The spinless Salpeter equation for a particle of mass 2 in a sum of two powers

In the continuum in three dimensions (ħ = c = 1), H = √(p² + 4) + V(r), with V = r^(5/2) + 0.2r. Bound the lowest level E for ℓ = 0, 1 and 3. Gaps are relative to the kinetic energy, without the rest mass.

Bounds are rounded outwards (lower ones down, upper ones up). Gaps and other percentages come from the printed numbers.

Two local substitutes for the root give lower bounds. One is Herbst's inequality, which in the sector ℓ is |p| ≥ C/r with C = 2Γ(ℓ/2 + 1)²/Γ(ℓ/2 + ½)². It's applied after √(p² + 4) ≥ s|p| + 2√(1 − s²) for any s in [0, 1]. The other uses that the square root is operator monotone: for any φ(r), 4 + p² ≥ M = 4 + φ′ + (2ℓ + 2)φ/r − φ², so H ≥ V + √M if M ≥ 0. From above, the root lies below each tangent (4 + p² + μ²)/(2μ), which gives a Schrödinger operator, and Ritz's method can take it exactly in momentum space. All bounds are proved in interval arithmetic. Brackets show the gap to the best bound on the other side.

For ℓ = 0, where the kinetic energy is about 0.823 (uncertified):
- With C = 2/π and s = 0.52, V + 0.52C/r ≥ 0.935, with its minimum at r ≈ 0.53, and the mass adds about 1.7083, so E ≥ 2.643 (98%).
- φ = 9.7r/(4 + r²) gives M = 4 + 29.1/(4 + r²) − 113.49r²/(4 + r²)² and E ≥ 3.318 (16%), tightest at r ≈ 0.58.
- φ = 12r/(4 + r²) − 0.8r/√(4 + r²) gives M = 4 − 2.4/√(4 + r²) + 36/(4 + r²) − 0.64r²/(4 + r²) + 20r²/(4 + r²)^(3/2) − 168r²/(4 + r²)² and E ≥ 3.335 (13%), tightest at r ≈ 0.69.
- The best φ solves a Klein–Gordon problem: a validated node count shows 4 + p² ≥ max(3.417 − V, 0)², so E ≥ 3.417 (3.5%).
- The nonrelativistic tangent μ = 2 adds 2 to the level of p²/4 + V, at most 1.6513, so E ≤ 3.652 (29%).
- The tangent μ = 2.84 adds about 2.1242 to the level of p²/5.68 + V, at most 1.3742, so E ≤ 3.499 (10%).
- The radial function e^(−2.4r) has ⟨V⟩ ≈ 0.64347 and ⟨p²⟩ = 5.76, so Jensen's inequality would put its kinetic term below 3.1241. Its momentum density, ∝ p²/(p² + 5.76)⁴, gives about 2.95855, so E ≤ 3.603 (23%).
- Polynomials of 4, 6 and 8 terms times e^(−8r) give E ≤ 3.5665, 3.4470 and 3.4456 (1.8 s).
So 3.417 ≤ E ≤ 3.4456, a gap of 3.5%. The last Ritz step gained 4.9% of that.

For ℓ = 1, where the kinetic energy is about 1.38 (uncertified):
- With C = π/2 and s = 0.72, V + 0.72C/r ≥ 2.143, with its minimum at r ≈ 0.77, and the mass adds about 1.388, so E ≥ 3.53 (59%).
- φ = 11.6r/(4 + r²) gives M = 4 + 58/(4 + r²) − 157.76r²/(4 + r²)² and E ≥ 4.16 (13%), tightest at r ≈ 0.74.
- φ = 16r/(4 + r²) − 2r/(2 + r) gives M = 4 − 10/(2 + r) + 80/(4 + r²) + 2r/(2 + r)² − 4r²/(2 + r)² + 64r²/((2 + r)(4 + r²)) − 288r²/(4 + r²)² and E ≥ 4.21 (9.4%), tightest at r ≈ 0.87.
- The best φ gives E ≥ 4.309 (2.2%).
- The nonrelativistic tangent μ = 2 adds 2 to the level of p²/4 + V, at most 2.8070, so E ≤ 4.807 (36%).
- The tangent μ = 3.4 adds about 2.2882 to the level of p²/6.8 + V, at most 2.1184, so E ≤ 4.407 (7.1%).
- The radial function r e^(−3.1r) has ⟨V⟩ ≈ 0.9759 and ⟨p²⟩ = 9.61, so Jensen's inequality would put its kinetic term below 3.6892. Its momentum density, ∝ p⁴/(p² + 9.61)⁶, gives about 3.5185, so E ≤ 4.495 (13%).
- Polynomials of 4, 6 and 8 terms times r e^(−5r) give E ≤ 4.34343, 4.33936 and 4.33921 (1.8 s).
So 4.309 ≤ E ≤ 4.33921, a gap of 2.2%. The last Ritz step gained 0.50% of that.

For ℓ = 3, where the kinetic energy is about 2.46 (uncertified):
- With C = 9π/8 and s = 0.87, V + 0.87C/r ≥ 4.267, with its minimum at r ≈ 1.0, and the mass adds about 0.986, so E ≥ 5.25 (30%).
- φ = 5.3r e^(−0.5r) gives M = 4 + 47.7e^(−0.5r) − 2.65r e^(−0.5r) − 28.09r²e^(−r) and E ≥ 5.78 (8.9%), tightest at r ≈ 1.0.
- φ = 7.9r e^(−0.5r) − 1.8r/√(0.25 + r²) gives M = 4 − 16.2/√(0.25 + r²) + 71.1e^(−0.5r) − 3.95r e^(−0.5r) − 3.24r²/(0.25 + r²) + 28.44r²e^(−0.5r)/√(0.25 + r²) + 1.8r²/(0.25 + r²)^(3/2) − 62.41r²e^(−r) and E ≥ 5.82 (7.3%), tightest at r ≈ 1.0.
- The best φ gives E ≥ 5.977 (0.91%).
- The nonrelativistic tangent μ = 2 adds 2 to the level of p²/4 + V, at most 5.2267, so E ≤ 7.227 (51%).
- The tangent μ = 4.5 adds about 2.6944 to the level of p²/9 + V, at most 3.3826, so E ≤ 6.077 (4.1%).
- The radial function r³ e^(−4.3r) has ⟨V⟩ ≈ 1.5700 and ⟨p²⟩ = 18.49, so Jensen's inequality would put its kinetic term below 4.7424. Its momentum density, ∝ p⁸/(p² + 18.49)¹⁰, gives about 4.5722, so E ≤ 6.143 (6.7%).
- Polynomials of 4, 6 and 8 terms times r³ e^(−8r) give E ≤ 6.00369, 5.99946 and 5.99929 (1.9 s).
So 5.977 ≤ E ≤ 5.99929, a gap of 0.91%. The last Ritz step gained 0.76% of that.

The step from ℓ = 0 to ℓ = 1 is therefore between 0.863 and 0.923.